Grand potential of free fermions on a three-dimensional net with coordination 3, 4 and 5 at T = 1/4

The infinite net has sites A to E in each cell (r₁,r₂,r₃). The bonds are A–A(0,0,1), A–C, A–D(1,−1,0), B–B(0,0,1), B–D, B–E, B–E(0,−1,0), C–C(0,0,1), C–E, D–D(0,0,1) and their translates, where a bare letter means cell 0. Spinless fermions hop with the one-particle matrix h, whose elements are −1 on every bond, with site energies −1 on A, B, C, E and 1 on D measured from the chemical potential. With Boltzmann's constant 1, bound W = −3/10 − T ln 2 − Ω, where Ω is the grand potential per site.

Bounds are rounded outwards (lower ones down, upper ones up), and the gaps between them come from the printed numbers.

Over h's eigenvalues ε, Ω = ⟨ε⟩/2 − T⟨ln 2cosh(ε/2T)⟩. So W is the mean of g(x) = (1/4) ln cosh(2√x) over the spectrum of x = h². As a sum of T ln(1 + x/ν²) over Matsubara frequencies ν, g has derivatives of alternating sign. The absolute entries of h map the site weights (2, 3, 2, 2, 2) to (10, 15, 10, 11, 10), at most 11/2 times as much, so x ≤ 121/4.

Summing the squares in a row of hᵏ gives the diagonal of h²ᵏ.
At A, h²: 5×1² = 5; h⁴: 5² + 7×2² + 4×1² = 57; h⁶: 3×12² + 11² + 10² + 2×6² + 9×3² + 2×2² + 7×1² = 821.
At B, h²: 6×1² = 6; h⁴: 6² + 6×2² + 11×1² = 71; h⁶: 14² + 2×13² + 11² + 2×10² + 14×3² + 8×2² + 14×1² = 1027.
At C, h²: 5×1² = 5; h⁴: 5² + 6×2² + 7×1² = 56; h⁶: 13² + 12² + 2×11² + 9² + 2×6² + 10×3² + 4×2² + 10×1² = 824.
At D, h²: 5×1² = 5; h⁴: 5² + 6×2² + 5×1² = 54; h⁶: 2×12² + 11² + 10² + 9² + 8×3² + 4×2² + 10×1² = 688.
At E, h²: 4×1² = 4; h⁴: 4² + 3×2² + 11×1² = 39; h⁶: 3×10² + 9² + 11×3² + 6×2² + 19×1² = 523.

For k = 0, 1, …, the moments mₖ = ⟨xᵏ⟩ begin 1, 5, 277/5, 3883/5, 61221/5, 207441, 18473371/5, 341591079/5. The means of (121/4 − x)xᵏ begin 101/4, 1917/20, 3597/4, 224959/20, 3258921/20, 51608321/20.

A Gauss, Radau or Lobatto rule replaces the spectrum by a few weighted nodes with the same moments up to order K, fixing none, one or both ends of x's range as nodes. The others are the roots of a polynomial that is orthogonal under the weight which vanishes at those ends. The rule integrates a Hermite interpolant of g, whose remainder has one sign, so rules with a node at 0 give lower bounds and the others upper bounds.
K = 1: Lobatto gives (101/121) g(0) + (20/121) g(121/4), so W ≥ 0.425.
   Gauss gives g(5), so W ≤ 0.945.
K = 2: Radau gives (152/277) g(0) + (125/277) g(277/25), so W ≥ 0.672.
   Radau gives 0.9545 g(1917/505) + 0.04551 g(121/4) ≈ 0.765 + 0.117, so W ≤ 0.882.
K = 3: Lobatto gives 0.4970 g(0) + 0.48958 g(5995/639) + 0.01345 g(121/4) ≈ 0 + 0.6649 + 0.0347, so W ≥ 0.699.
   Gauss, from the roots of 380x² − 6245x + 10173, gives 0.7520 g(1.834) + 0.2480 g(14.60) ≈ 0.380 + 0.431, so W ≤ 0.811.
K = 4: Radau, from the roots of 10173x² − 227467x + 940264, gives 0.3898 g(0) + 0.4647 g(5.473) + 0.14546 g(16.886) ≈ 0 + 0.4631 + 0.2737, so W ≥ 0.736.
   Radau, from the roots of 2703768x² − 39563525x + 53893089, gives 0.7063 g(1.520) + 0.2893 g(13.11) + 0.004405 g(121/4) ≈ 0.3143 + 0.4736 + 0.0114, so W ≤ 0.800.
K = 5: Lobatto, from the roots of x² − 20.4244x + 74.2687, gives 0.3636 g(0) + 0.45695 g(4.7331) + 0.1780 g(15.69) + 0.001462 g(121/4) ≈ 0 + 0.4179 + 0.3217 + 0.0038, so W ≥ 0.743.
   Gauss, from the roots of 916283x³ − 25657257x² + 169642769x − 138387185, gives 0.5909 g(0.9467) + 0.3175 g(8.684) + 0.09164 g(18.37) ≈ 0.188 + 0.413 + 0.181, so W ≤ 0.782.

Gaps are relative to the last row's midpoint, W ≈ 0.764, and some odd K are skipped.
K | W ≥ | W ≤ | gap/W
6 | 0.753 | 0.778 | 3.3%
7 | 0.755 | 0.771 | 2.1%
8 | 0.7589 | 0.7687 | 1.3%
10 | 0.7614 | 0.7658 | 0.58%
12 | 0.7625 | 0.7645 | 0.26%
14 | 0.76306 | 0.76394 | 0.12%
These rules and 14 exact moments took 0.8 s. The high-temperature series begins 5/2 − 277/15 + 62128/225 − 2775352/525 ≈ −5026, with growing terms. Over a range of T, K = 8 gives:
T | W ≥ | W ≤
1 | 0.465259 | 0.465268
1/2 | 0.64051 | 0.64141
1/4 | 0.7589 | 0.7687
1/8 | 0.822 | 0.849
1/16 | 0.854 | 0.892

Now reverse the hopping's sign on the B–B(0,0,1) and B–E(0,−1,0) bonds.
At A, h²: 5×1² = 5; h⁴: 5² + 7×2² + 4×1² = 57; h⁶: 3×12² + 11² + 10² + 2×6² + 7×3² + 2×2² + 9×1² = 805.
At B, h²: 6×1² = 6; h⁴: 6² + 4×2² + 11×1² = 63; h⁶: 14² + 2×11² + 2×10² + 7² + 10×3² + 6×2² + 18×1² = 819.
At C, h²: 5×1² = 5; h⁴: 5² + 6×2² + 7×1² = 56; h⁶: 13² + 12² + 2×11² + 9² + 2×6² + 10×3² + 10×1² = 808.
At D, h²: 5×1² = 5; h⁴: 5² + 4×2² + 5×1² = 46; h⁶: 3×10² + 9² + 7² + 6×3² + 2×2² + 12×1² = 504.
At E, h²: 4×1² = 4; h⁴: 4² + 3×2² + 11×1² = 39; h⁶: 3×10² + 9² + 9×3² + 2×2² + 21×1² = 491.
The moments become 1, 5, 261/5, 3427/5, 50149/5, 156217, …, first differing at m₂. With the same K for both models, it takes K = 7 to prove that this lowers Ω, by W ≥ 0.774 against the old bound, W ≤ 0.771.